Ground state of 11 particles with the Coulomb repulsion 1/r in a 2D harmonic trap

11 identical classical particles move in 2 dimensions, each with the energy U = ρ²/2 at distance ρ from the centre. Each of the 55 pairs adds v = 1/r, with r the straight-line distance. Enclose the lowest energy E₀ over all configurations.

Bounds, including the cost of any other n, are rounded outwards (lower ones down, upper ones up). Gaps come from the printed bounds.

The tangent in r² at r = 2.23 gives v ≥ 0.67264 − 0.045088r² (rounded outwards). As Σ_pairs r² ≤ 11 Σρ², each particle is left with U − 0.495968ρ² ≥ 0, and E₀ ≥ 36.99. A regular 11-gon at ρ = 1.64 has the distances 0.924, 1.773, 2.479, 2.984, 3.247. Unrounded, they give v = 1.082, 0.5639, 0.4034, 0.3352, 0.3080, with U = 1.3448, so E₀ ≤ 44.42.

The best of 600 numerical descents (one mirror line), with its particles grouped by ρ, and with distances and energies from the unrounded positions:
particles | ρ | azimuths φ (°) | nearest r | ΣU | Σv within
3 | 0.706 | 53 172 293 | 1.21 to 1.23 | 0.7478 | 2.4532
8 | 1.73 to 1.91 | 0 45 91 135 181 226 269 317 | 1.22 to 1.34 | 13.4095 | 12.2573
Pairs between rows add 13.6042. The total, verified and rounded up, gives E₀ ≤ 42.4720.

Let K(x, x′) = Σ_m K_m(ρ, ρ′) cos m(φ − φ′). If each K_m is a positive semidefinite form in a few functions of ρ, then Σ_ij K, with i = j included, is a sum of squares. Subtracting it and sharing the one-body terms among the pairs gives E₀ ≥ 55 min [v − 2K(x, x′) + W(x) + W(x′)] with W = [U − K(x, x)]/10. With functions adapted to the trial configuration above, a semidefinite program picks K at sampled positions, and the minimum is then bounded rigorously on small cells, and far out by the growth of U. Its dual, the relaxed optimum, is a pair distribution that no configuration need have. The table gives its (uncertified) particle count and mean ρ in zones cut midway between the rows above. Gaps are relative to 11a|v′(a)| = 8.80, with a = 1.25 the median nearest distance.
functions for m = 0, 1, … | relaxed optimum | lower bound | gap | seconds
3 1 1 | 5.76 at 1, 5.24 at 1.84 | 39.39 | 35% | 4.4
4 2 1 1 1 | 0.51 at 0.81, 10.49 at 1.5 | 41.26 | 14% | 5.5
5 3 3 2 2 1 1 | 3.13 at 0.75, 7.87 at 1.83 | 42.4017 | 0.80% | 5.2
6 5 4 4 3 3 2 2 1 1 1 | 2.98 at 0.71, 8.02 at 1.83 | 42.4661 | 0.067% | 7.5
8 6 6 5 5 5 4 4 3 3 2 2 2 1 1 1 | 2.99 at 0.71, 8.01 at 1.83 | 42.4689 | 0.035% | 10

A harmonic costs nothing on a thin ring where its own sum vanishes. On the trial's largest row, the unrounded angles give Σ_ij cos m(φ − φ′) = 9×10⁻⁵, 0.001, 0.06, 7×10⁻⁵, 0.15, 0.01, 0.01, 63.16, 0.01, 0.03, 0.79, 0.0007, 0.99, 0.02 for m = 1 to 14. Most of the best kernel's gap of 0.0031 is lost in passing from sampled positions to whole cells.

The number n of particles with ρ < 1.25 is 3 in the trial and 2.99 in the best kernel's relaxed optimum. Once n is fixed, pairs with two, one or no particles there can have separate minima. For n = 3 a new kernel gives 3 × 0.7784571 + 24 × 0.7722927 + 28 × 0.771389 ≥ 42.4692. One more kernel is made for n = 0 to 2 together and one for n = 4 to 11 together (27 s in all), and each n takes the best bound from any kernel, the earlier ones included:
n | E, at least
0 | 42.7427
1 | 42.6629
2 | 42.5546
3 | 42.4692
4 | 42.5373
5 | 42.6221
6 to 11 | 42.7022
Every ground state thus has n = 3, and any other n costs at least 0.065 more. In all, 42.4692 ≤ E₀ ≤ 42.4720, a gap of 0.032% against the tangent's 62%.